A one-dimensional cluster ABC with contact forces

The real line holds one particle A of mass 3, one particle B of mass 5 and a fixed centre C. H = Σpᵢ²/2mᵢ + Σgᵢⱼδ(xᵢ − xⱼ) over three pairs (ħ = 1), where g(AB) = −2, g(AC) = −1 and g(BC) = −4. Is ABC stable, and where is the bottom E of its spectrum?

Decimal bounds, including those on the margin of stability, are rounded outwards (lower ones down, upper ones up). Percentages come from the printed bounds.

A pair of reduced mass μ has the cusp exp(−κ|x|), with κ = −μg: κ(AB) = 2 × 15/8 = 15/4, κ(AC) = 1 × 3 = 3 and κ(BC) = 4 × 5 = 20. So AB is bound at −½ × 15/4 × 2 = −15/4, AC is bound at −½ × 3 × 1 = −3/2 and BC is bound at −½ × 20 × 4 = −40.

Share each particle's kinetic energy equally among its attractive pairs (two for A, two for B), which then have reduced masses μ(AB) = 15/4, μ(AC) = 6 and μ(BC) = 10. That gives E ≥ −Σμg²/2 = −181/2 = −90.5000.

Barta: E is at least the least Hψ/ψ of any positive ψ. The product ψ of the three cusps cancels every δ, and decays in each gap at the rate a = Σκ of the pairs spanning it. With vᵢ = −∂ᵢ ln ψ/mᵢ, the three orderings up to reflection have
ordering | a | v | Hψ/ψ = −Σ½mv² | probability
ABC | 27/4, 23 | −9/4, −13/4, 0 | −243/32 − 845/32 = −34 | 95/214
ACB | 27/4, 95/4 | −9/4, 0, 19/4 | −243/32 − 1805/32 = −64 | 46/107
BAC | 95/4, 23 | −19/4, 1/4, 0 | −1805/32 − 3/32 = −113/2 | 27/214
The least value, in ACB, proves E ≥ −64. The probabilities go as 1/Πa, and averaging gives E ≤ −21287/428 ≤ −49.7359.

The v need not be a gradient. Squaring ∂ᵢ + mᵢvᵢ proves E ≥ −max Σ½mv² whenever the separation speeds of two neighbours, before and after their exchange, add up to at least −2g: 4 for AB, 2 for AC and 8 for BC. The centre C keeps v = 0. The optimum rounds to this, with v reversed and negated in mirror images.
ordering | v | Σ½mv²
ABC | −3.1, −3.82, 0 | 50.896
ACB | −2.21, 0, 4.18 | 51.00715
BAC | −4.51, 0.21, 0 | 50.9164
In ACB, for instance, AC has 2.21 − 0.21 = 2 with CAB and CB has 4.18 + 3.82 = 8 with ABC. Hence E ≥ −51.00715.

For an upper bound, let the rate in a gap depend freely on the two groups that it separates: a = 7.4 for A–BC, 22.4 for B–AC and 24.9 for C–AB.
ordering | probability | v | Σ½mv² | contacts Σga
ABC | 0.4095 | −37/15, −3.5, 0 | 39.75 | −14.8 − 99.6 = −114.4
ACB | 0.4552 | −37/15, 0, 4.48 | 59.30 | −7.4 − 89.6 = −97
BAC | 0.1353 | −4.48, −5/6, 0 | 51.22 | −44.8 − 24.9 = −69.7
The unrounded entries give E ≤ −50.2295, and sums of 3, 8 and 24 such functions give −50.3451, −50.5140 and −50.5408 (0.44 s).

Against E ≤ −50.5408, relative gaps are 79% for shared kinetic energy, 27% for Barta and 0.82% for the unrounded v, whose bound is −50.9536 (7 ms). Uncertified, the optimum's multipliers (and the trial state) give probability 0.491 (0.473) to ACB, 0.361 (0.390) to ABC and 0.148 (0.137) to BAC, while ⟨δ⟩ is 6.71 (6.32) for AB, 6.52 (6.65) for AC and 20.50 (20.44) for BC.

Thresholds are −40 for A + BC, −15/4 for C + AB and −3/2 for B + AC. So ABC is stable, by at least 10.5408 and at most 10.9536, against A + BC.